Certifying the spin gap of a 12-site piece of the square lattice in the Hubbard model

The sites, with one orbital each, lie on a square grid:

 1   2
 3   4   5   6
 7   8   9  10  11
            12

The 15 nearest-neighbour bonds are 1–2, 3–4–5–6, 7–8–9–10–11, 1–3, 2–4, 3–7, 4–8, 5–9, 6–10 and 10–12. The Hamiltonian is H = −t Σ hᵢⱼ + U Σ nᵢ↑nᵢ↓, where hᵢⱼ = Σσ (c†ᵢσ cⱼσ + h.c.) hops along a bond. Here t = 1 and U = 3, so energies are in units of t.

For 12 electrons in this finite lattice model, E(S) is the lowest energy with total spin S. Which spin lies lowest, and by how much?

Bounds are rounded outwards (lower ones down, upper ones up). Gaps and ratios come from the rounded numbers.

The one-electron levels are ±2.829, ±2.114, ±1.176, ±1, ±0.376 and 0 (twice), so 12 free electrons leave an open shell, with two in the two orbitals at 0. That level is spanned by |1⟩ − |4⟩ + |9⟩ − |11⟩ and |1⟩ − |4⟩ + |9⟩ − |12⟩. Sites 1, 4, 6, 7, 9, 11 and 12 form one sublattice, against five in the other, so Lieb's theorem gives S = 1, but not the size of the gap. The table has the first four of the seven possible spins.

S | multiplets | free electrons | E(S) ≤ (Lanczos vector)
0 | 226,512 | −14.99 | −8.457
1 | 382,239 | −14.99 | −8.610
2 | 196,625 | −14.24 | −8.185
3 | 44,044 | −12.24 | −7.132

The trial states suggest Δ = E(0) − E(1) ≈ 0.153, but a positive lower bound on Δ needs a lower bound on E(0) above −8.610. We minimize ⟨H⟩ over moments for which ⟨A†B⟩ is a positive semidefinite matrix, and verify the dual solution in interval arithmetic. The sector enters as ⟨A†Z⟩ = 0 for Z = Σnᵢ − 12 and the total Sᶻ − S and S⁺, which annihilate a multiplet's top state. Moments are averaged over particle–hole conjugation and the symmetry (11↔12). Rung 0 draws A and B from 1, cᵢσ, nᵢ, nᵢ↑nᵢ↓, cᵢ↑cᵢ↓ and the spins Sᵢ, and each later rung adds a family, all together with adjoints, spin-rotated images and i ↔ j.

rung | added | moments | seconds | E(0) ≥ | E(1) ≥ | Δ ≥ | Δ ≤
0 | – | 265 and 469 | 0.3 | −14.992 | −14.992 | −6.382 | 6.535
1 | nᵢ↓cᵢ↑ on the 12 sites | 346 and 636 | 0.3 | −9.809 | −9.606 | −1.199 | 1.149
2 | Sᶻᵢcⱼ↑ + S⁻ᵢcⱼ↓ on the 15 bonds | 758 and 1537 | 2.6 | −9.112 | −9.042 | −0.502 | 0.585
3 | Sᶻᵢcₖ↑ + S⁻ᵢcₖ↓ on the 20 pairs i, k two bonds apart | 1734 and 3606 | 17 | −8.890 | −8.884 | −0.280 | 0.427

No rung proves Δ > 0: the last leaves 0.433 between the bounds on E(0), which is 2.8 times the expected gap. The differences of each rung's two lower bounds, −0.203, −0.070 and −0.006 from rung 1 on, are only estimates, and rungs 1, 2 and 3 have the sign opposite to the trial states'.

Fixing Sᶻ = 0 alone could never prove this order, since the triplet has such a component too. At rung 2 the bound with no condition on the spin is −9.146, against −9.112 for S = 0.

Some uncertified moments at rung 3, beside the symmetry-averaged trial states', are:

moment | S = 0, optimum | S = 0, trial | S = 1, optimum | S = 1, trial
⟨Sᶻ₁⟩ | 0.000 | 0.000 | 0.121 | 0.182
⟨Sᶻ₂⟩ | 0.000 | 0.000 | −0.029 | −0.106
⟨Sᶻ₃⟩ | 0.000 | 0.000 | −0.026 | −0.091
⟨Sᶻ₄⟩ | 0.000 | 0.000 | 0.129 | 0.183
⟨Sᶻ₅⟩ | 0.000 | 0.000 | −0.065 | −0.106
⟨Sᶻ₆⟩ | 0.000 | 0.000 | 0.132 | 0.156
⟨Sᶻ₇⟩ | 0.000 | 0.000 | 0.058 | 0.097
⟨Sᶻ₈⟩ | 0.000 | 0.000 | −0.046 | −0.095
⟨h₁₂⟩ | 1.068 | 0.964 | 1.063 | 1.068
⟨h₁₃⟩ | 0.876 | 0.872 | 0.902 | 0.879
⟨h₂₄⟩ | 0.921 | 1.021 | 0.912 | 0.923
⟨h₃₄⟩ | 0.504 | 0.483 | 0.494 | 0.468
⟨h₃₇⟩ | 1.158 | 1.165 | 1.140 | 1.176
⟨h₄₅⟩ | 0.838 | 0.600 | 0.854 | 0.806
⟨h₄₈⟩ | 0.667 | 0.676 | 0.676 | 0.681
⟨h₅₆⟩ | 1.185 | 1.268 | 1.151 | 1.183
electrons per orbital at −1.000 | 1.828 | 1.790 | 1.818 | 1.800
electrons per orbital at −0.376 | 1.619 | 1.615 | 1.580 | 1.591
electrons per orbital at 0.000 | 1.000 | 1.000 | 1.000 | 1.000
electrons per orbital at 0.376 | 0.381 | 0.385 | 0.420 | 0.409

For other values of U the first rungs give these lower bounds on Δ.

U | E(1) ≤ | E(0) ≤ | difference | rung 1 | rung 2
−8 | −47.434 | −52.357 | −4.923 | −6.499 | −6.343
−2 | −21.437 | −22.304 | −0.867 | −1.698 | −1.584
1 | −12.430 | −12.335 | 0.095 | −0.379 | −0.165
2 | −10.304 | −10.169 | 0.135 | −0.831 | −0.358
4 | −7.297 | −7.135 | 0.162 | −1.436 | −0.582
8 | −4.357 | −4.201 | 0.156 | −1.576 | −0.561
16 | −2.333 | −2.228 | 0.105 | −1.135 | −0.349